The dipole moment μ_z of phosphaethyne from energy bounds alone

Phosphaethyne, HCP, is linear, in the order H–C–P along z. It has C–H = 1.08 Å and C–P = 1.54 Å. Ĥ is the Coulomb Hamiltonian of 10 electrons (12 more are frozen) in 9 orbitals: 5σ² 6σ² 7σ² 2π⁴ of Hartree–Fock (RHF) in cc-pVDZ, and the 4 virtual combinations closest to the STO-3G space. Its rounded integrals define a finite-basis problem, not the continuum one. Energies are in mEh, with totals counted from E(RHF) = −379.127 Eh. The Fock levels are 5σ −966 (52% on C), 6σ −725 (48% on C), 7σ −489 (79% on P), 2π −380 (51% on C), 3π 210 (51% on P), 8σ 475 (40% on C) and 9σ 814 (43% on C). Percentages are uncertified weights of orbitals on atoms and, below, of vectors in excitations i → a of the RHF determinant (only the largest are listed).

ψ is the lowest of 1436 ¹A₁ states (in C₂v), and A is the dipole moment μ_z, Σqz over all charges q, about the centre of nuclear charge (in D). Operators are projected on these states. Enclose ⟨A⟩ in ψ from the concavity of the lowest energy of Ĥ + λA, using a sharp floor under the second level and these trial states, found anew at each λ in fixed orbitals: configuration interaction truncated by excitation rank. Bounds are rounded outwards. Widths are taken from the printed bounds; other table entries, intermediate steps and diagnostics use unrounded values.

As exceptions, the worked example's bounds on ⟨A⟩, its δ, each λ* and ratios quoted in the text come from the printed numbers. The Ritz bound U is rounded up, and Temple's L down.

Shell by shell, RHF gives −16.274 (frozen electrons) + 2×2.551 (5σ) + 2×5.457 (6σ) − 2×2.906 (7σ) + 4×1.391 (2π) ≈ −0.51. A's spectrum lies between A₋ = −32.4 and A₊ = 42.8. With ψ as a trial state, the lowest ¹A₁ level of Ĥ + λ(A + 0.5) obeys E₀(λ) ≤ E₀(0) + λ(⟨A⟩ + 0.5). So ⟨A⟩ is enclosed by a Ritz bound U ≥ E₀(0) and Temple's L = E − σ²/(β − E) ≤ E₀(±λ), where E and σ are a trial state's mean energy and spread. β is the second level (at λ = 0, 96% 2π → 3π) rounded down, and is proved by an untimed Cholesky factorization after lifting the lowest state. λ is in mEh per D.

CISDT (298 functions) has U = −112.6. At λ = 50, L = −284.03 − 112.61²/(−14 + 284.03) ≈ −331.0, so ⟨A⟩ ≥ −0.5 + (−331.0 + 112.6)/50 ≈ −4.9. At λ = −50, L = −301.15 − 126.06²/(8 + 301.15) ≈ −352.6, so ⟨A⟩ ≤ −0.5 + (−112.6 + 352.6)/50 ≈ 4.3.
λ | E | σ | β | L | ⟨A⟩
−100 | −885.8 | 196 | −635 | −1038.9 | ≤ 8.8
−50 | −301.1 | 126 | 8 | −352.6 | ≤ 4.3
−20 | −144.6 | 139 | 151 | −210.2 | ≤ 4.4
−10 | −121.2 | 148 | 170 | −196.6 | ≤ 7.9
0 | −112.6 | 152 | 174 | −192.8 | –
10 | −119.1 | 147 | 164 | −195.8 | ≥ −8.9
20 | −140.2 | 137 | 139 | −207.1 | ≥ −5.3
50 | −284.0 | 113 | −14 | −331.0 | ≥ −4.9
100 | −779.2 | 165 | −466 | −866.3 | ≥ −8.1

Summed over excited states, the uncertified curvature −E₀″(0) is χ = 2×2.86²/458 (58% 2π → 3π) + 2×1.50²/474 (77% 2π² → 3π²) + 2×4.46²/662 (66% 7σ → 8σ) + 2×2.76²/830 (39% 6σ → 8σ) + … ≈ 0.139. If the uncertainty δ = U − L(0) = 80.2 and χ stayed constant, ±λ would give a width of 2δ/λ + χλ, which is least, 9.4, at λ* = √(160.4/0.139) ≈ 34. Of the actual 9.2, rounding aside, about 77% comes from curvature, 19% from the errors of L and the rest from the error of U.

For each trial space, trying round λ in a range set by λ*, the excitation gap and A's spread, and with the width in units of 0.109, the distance from RHF's −0.506 to the uncertified true −0.397:
trial | dimension | ms each | δ | λ* | best λ tried | lower | upper | width
RHF | 1 | <0.1 | 1100 | 130 | ±20 | A₋ | A₊ | 690
CISD | 78 | 1 | 89 | 36 | ±20 | −8 | 8 | 150
CISDT | 298 | 8 | 80 | 34 | ±50 | −4.9 | 4.3 | 84
CISDTQ | 751 | 86 | 4.4 | 8.0 | ±10 | −1.7 | 0.9 | 24
CISDTQ5 | 1163 | 240 | 3.2 | 6.8 | ±5 | −1.4 | 0.6 | 18
CISDTQ56 | 1380 | 370 | 0.051 | 0.86 | ±1 | −0.52 | −0.27 | 2.3

From CISDT to CISDTQ56, δ shrinks 1600-fold and the width 37-fold. Every interval contains the RHF value, −0.506, so the direction of the correlation shift is not decided. ⟨A⟩ is negative, as CISDTQ56 is the first to prove, so that the P end is the negative one. Of the uncertified shift, 0.109, changes of occupation (chiefly 6σ −0.020, 7σ −0.019, 2π −0.138, 3π +0.147 and 8σ +0.027) supply 0.056. The other 0.053 is off-diagonal, A_pq times the density matrix, with its largest terms from 2π–3π (4×3.47×0.00714 ≈ 0.099), 7σ–8σ (2×2.83×0.00909 ≈ 0.051) and 6σ–7σ (2×3.70×(−0.00411) ≈ −0.030).

Varying C–P, with new orbitals but λ kept near its best value above, CISDTQ56 gives:
C–P | RHF value | β − U | δ | λ | lower | upper
1.30 Å | −0.39 | 387 | 0.018 | ±0.5 | −0.46 | −0.33
1.54 Å | −0.51 | 296 | 0.051 | ±1 | −0.52 | −0.27
1.80 Å | −0.71 | 226 | 0.22 | ±2 | −0.66 | −0.07
2.10 Å | −1.21 | 168 | 1.0 | ±2 | −1.1 | 0.4
2.50 Å | −2.66 | 105 | 3.6 | ±5 | −2.0 | 1.0